Borromean windows of AAABC and its parts, in two-Yukawa wells

Particles move in the three-dimensional continuum at zero total momentum, with H = Σkᵢpᵢ² + gΣxᵢⱼ v(rᵢⱼ), p = −i∇ and v(r) = 2 exp(−3r)/r − exp(−r)/r. Here k = ħ²/2m is 1 for A, 1/2 for B and 1/4 for C, and x is 0 for AA, 1 for AB, 0.58 for AC and 0.4 for BC. Like particles are bosons. For AAB, AAC, ABC, AAAB, AAAC, AABC and AAABC, numbered as written, bound the critical g above which H has negative spectrum. Which can be bound while none of their parts is?

Bounds are rounded outwards (lower ones down, upper ones up), which can only narrow a proved window. The table's ratios come from the printed bounds, and are also rounded outwards.

Counting nodes at zero energy shows that p² + gv first binds at g₀ ∈ [2.9453, 2.9454]. So a pair binds at g₀(kᵢ + kⱼ)/x, which is in [4.417, 4.419] for AB, [6.347, 6.348] for AC and [5.522, 5.523] for BC.
If the kinetic energy T is at least Σaᵢⱼpᵢⱼ², with each pᵢⱼ conjugate to rᵢⱼ, then H ≥ 0 for g ≤ g₀ min(a/x). The naive shares (kᵢ + kⱼ)/(number of bodies − 1) drop each pair's overall motion, and Hall and Post's (kᵢ + kⱼ)(mᵢ + mⱼ)/Σm do not. Better still, take a simplex with squared edges Dᵢⱼ, put (Dⱼₗ − Dᵢₗ)/2Dᵢⱼ of each spectator's pₗ into pᵢⱼ, match T whenever pᵢ = −pⱼ and the rest vanish, and tune D until a is nearly proportional to x. Shares and their equations are exact rationals, used unrounded, and decimals of a/x are rounded down. In the other direction, a trial state has negative energy above g = ⟨T⟩/⟨−Σxv⟩.

AAB. For AB, the naive a/x = 3/4 gives 2.208, and Hall and Post's 9/8 gives 3.313. Edges D₁₂ = 43 and D₁₃ = 26 give p₁₂ = (p₁ − p₂)/2 and p₁₃ = (p₁ − p₃)/2 − (17/52)p₂. Matching needs
a₁₂ + 1.3676 a₁₃ ≈ 2
(1/4) a₁₂ + 1.0300 a₁₃ ≈ 1.5
so T ≈ 0.01236 p₁₂² + 1.453 (p₁₃² + p₂₃²). Now a/x ≥ 1.453, and nothing binds up to 4.279.

AAC. For AC, the naive a/x = 1.077 gives 3.172, and Hall and Post's 1.795 gives 5.286. Edges D₁₂ = 61 and D₁₃ = 34 give p₁₂ = (p₁ − p₂)/2 and p₁₃ = (p₁ − p₃)/2 − (27/68)p₂. Matching needs
a₁₂ + (3721/2312) a₁₃ = 2
(1/4) a₁₂ + (4673/4624) a₁₃ = 5/4
so T = (29/1875) p₁₂² + (2312/1875) (p₁₃² + p₂₃²). Now a/x ≥ 2.125, and nothing binds up to 6.258.

ABC. For AB, AC and BC, the naive a/x = (3/4, 1.077, 15/16) gives 2.208, and Hall and Post's (9/14, 1.539, 45/28) gives only 1.893. Edges D₁₂ = 42, D₁₃ = 44 and D₂₃ = 34 give p₁₂ = (p₁ − p₂)/2 − (5/42)p₃, p₁₃ = (p₁ − p₃)/2 − (1/11)p₂ and p₂₃ = (p₂ − p₃)/2 + (1/34)p₁. Matching needs
a₁₂ + 0.3492 a₁₃ + 0.2215 a₂₃ ≈ 1.5
0.3832 a₁₂ + a₁₃ + 0.2803 a₂₃ ≈ 1.25
0.1451 a₁₂ + 0.1674 a₁₃ + a₂₃ ≈ 0.75
so T ≈ 1.161 p₁₂² + 0.6737 p₁₃² + 0.4688 p₂₃². Now a/x ≥ (1.160, 1.161, 1.171), and nothing binds up to 3.416.

AAAB. For AB, the naive a/x = 1/2 gives 1.472, and Hall and Post's 9/10 gives 2.650. Edges D₁₂ = 67 and D₁₄ = 40 give p₁₂ = (p₁ − p₂)/2 and p₁₄ = (p₁ − p₄)/2 − (27/80)(p₂ + p₃). Matching needs
(3/2) a₁₂ + 1.4028 a₁₄ ≈ 2
(1/2) a₁₂ + 1.0528 a₁₄ ≈ 1.5
so T ≈ 0.001602 (p₁₂² + p₁₃² + p₂₃²) + 1.424 (p₁₄² + p₂₄² + p₃₄²). Now a/x ≥ 1.423, and nothing binds up to 4.191.

AAAC. For AC, the naive a/x = 0.7183 gives 2.115, and Hall and Post's 1.539 gives 4.532. Edges D₁₂ = 65 and D₁₄ = 36 give p₁₂ = (p₁ − p₂)/2 and p₁₄ = (p₁ − p₄)/2 − (29/72)(p₂ + p₃). Matching needs
(3/2) a₁₂ + 1.6300 a₁₄ ≈ 2
(1/2) a₁₂ + 1.0189 a₁₄ ≈ 1.25
so T ≈ 0.0004056 (p₁₂² + p₁₃² + p₂₃²) + 1.227 (p₁₄² + p₂₄² + p₃₄²). Now a/x ≥ 2.114, and nothing binds up to 6.226.

AABC. For AB, AC and BC, the naive a/x = (1/2, 0.7183, 5/8) gives 1.472, and Hall and Post's (9/16, 1.346, 45/32) gives 1.656. Edges D₁₂ = 121, D₁₃ = 78, D₁₄ = 78 and D₃₄ = 49 give p₁₂ = (p₁ − p₂)/2, p₁₃ = (p₁ − p₃)/2 − (43/156)p₂ − (29/156)p₄, p₁₄ = (p₁ − p₄)/2 − (43/156)p₂ − (29/156)p₃ and p₃₄ = (p₃ − p₄)/2. Matching needs
a₁₂ + 1.2032 a₁₃ + 1.2032 a₁₄ ≈ 2
(1/4) a₁₂ + 1.0503 a₁₃ + 0.4785 a₁₄ + (1/4) a₃₄ ≈ 1.5
(1/4) a₁₂ + 0.4785 a₁₃ + 1.0503 a₁₄ + (1/4) a₃₄ ≈ 1.25
0.1973 a₁₃ + 0.1973 a₁₄ + a₃₄ ≈ 0.75
so T ≈ 0.003236 p₁₂² + 1.048 (p₁₃² + p₂₃²) + 0.6111 (p₁₄² + p₂₄²) + 0.4225 p₃₄². Now a/x ≥ (1.048, 1.053, 1.056), and nothing binds up to 3.086.

AAABC. For AB, AC and BC, the naive a/x = (3/8, 0.5387, 15/32) gives 1.104, and Hall and Post's (1/2, 1.197, 5/4) gives 1.472. Edges D₁₂ = 138, D₁₄ = 87, D₁₅ = 86 and D₄₅ = 47 give p₁₂ = (p₁ − p₂)/2, p₁₄ = (p₁ − p₄)/2 − (17/58)(p₂ + p₃) − (13/58)p₅, p₁₅ = (p₁ − p₅)/2 − (13/43)(p₂ + p₃) − (10/43)p₄ and p₄₅ = (p₄ − p₅)/2 − (1/94)(p₁ + p₂ + p₃). Matching needs
(3/2) a₁₂ + 1.2580 a₁₄ + 1.2875 a₁₅ ≈ 2
(1/2) a₁₂ + 1.0856 a₁₄ + 0.5464 a₁₅ + 0.2608 a₄₅ ≈ 1.5
(1/2) a₁₂ + 0.5339 a₁₄ + 1.0782 a₁₅ + 0.2395 a₄₅ ≈ 1.25
0.2283 a₁₄ + 0.2146 a₁₅ + a₄₅ ≈ 0.75
so T ≈ 0.006100 (p₁₂² + p₁₃² + p₂₃²) + 0.9930 (p₁₄² + p₂₄² + p₃₄²) + 0.5761 (p₁₅² + p₂₅² + p₃₅²) + 0.3997 p₄₅². Now a/x ≥ (0.9929, 0.9932, 0.9992), and nothing binds up to 2.924.

Sums of correlated Gaussians (their number and time in brackets) give upper bounds. A cluster also has negative spectrum once any part of it does, which gives the better upper bound 4.419 for AAB (from AB), 6.348 for AAC (from AC), 4.419 for AAAB (from AB) and 6.348 for AAAC (from AC). The last column is the critical g relative to the g at which one of the cluster's pairs first binds, so it is at most 1.
cluster | critical g ≥ | ≤, small basis | ≤, large basis | ratio
AAB | 4.279 | 4.439 (8, 0.2 s) | 4.425 (32, 1.2 s) | [0.968, 1.000]
AAC | 6.258 | 6.378 (8, 0.2 s) | 6.358 (32, 1.2 s) | [0.985, 1.000]
ABC | 3.416 | 4.163 (8, 0.1 s) | 4.085 (32, 0.9 s) | [0.773, 0.925]
AAAB | 4.191 | 4.532 (6, 0.3 s) | 4.420 (28, 3.2 s) | [0.948, 1.000]
AAAC | 6.226 | 6.547 (6, 0.3 s) | 6.367 (28, 4.4 s) | [0.980, 1.000]
AABC | 3.086 | 3.844 (10, 0.3 s) | 3.794 (48, 5.4 s) | [0.698, 0.859]
AAABC | 2.924 | 3.703 (6, 0.4 s) | 3.632 (28, 13 s) | [0.661, 0.823]
For AAB no window below the pair's 4.417 is proved. For AAC no window below the pair's 6.347 is proved. ABC is bound with no bound part for 4.085 < g ≤ 4.417. For AAAB no window below the pair's 4.417 is proved. For AAAC no window below the pair's 6.347 is proved. AABC has negative spectrum before any pair does, but ABC is only excluded up to 3.416, so which of them binds first is undecided. AAABC has negative spectrum before any pair does, but AABC is only excluded up to 3.086, so which of them binds first is undecided.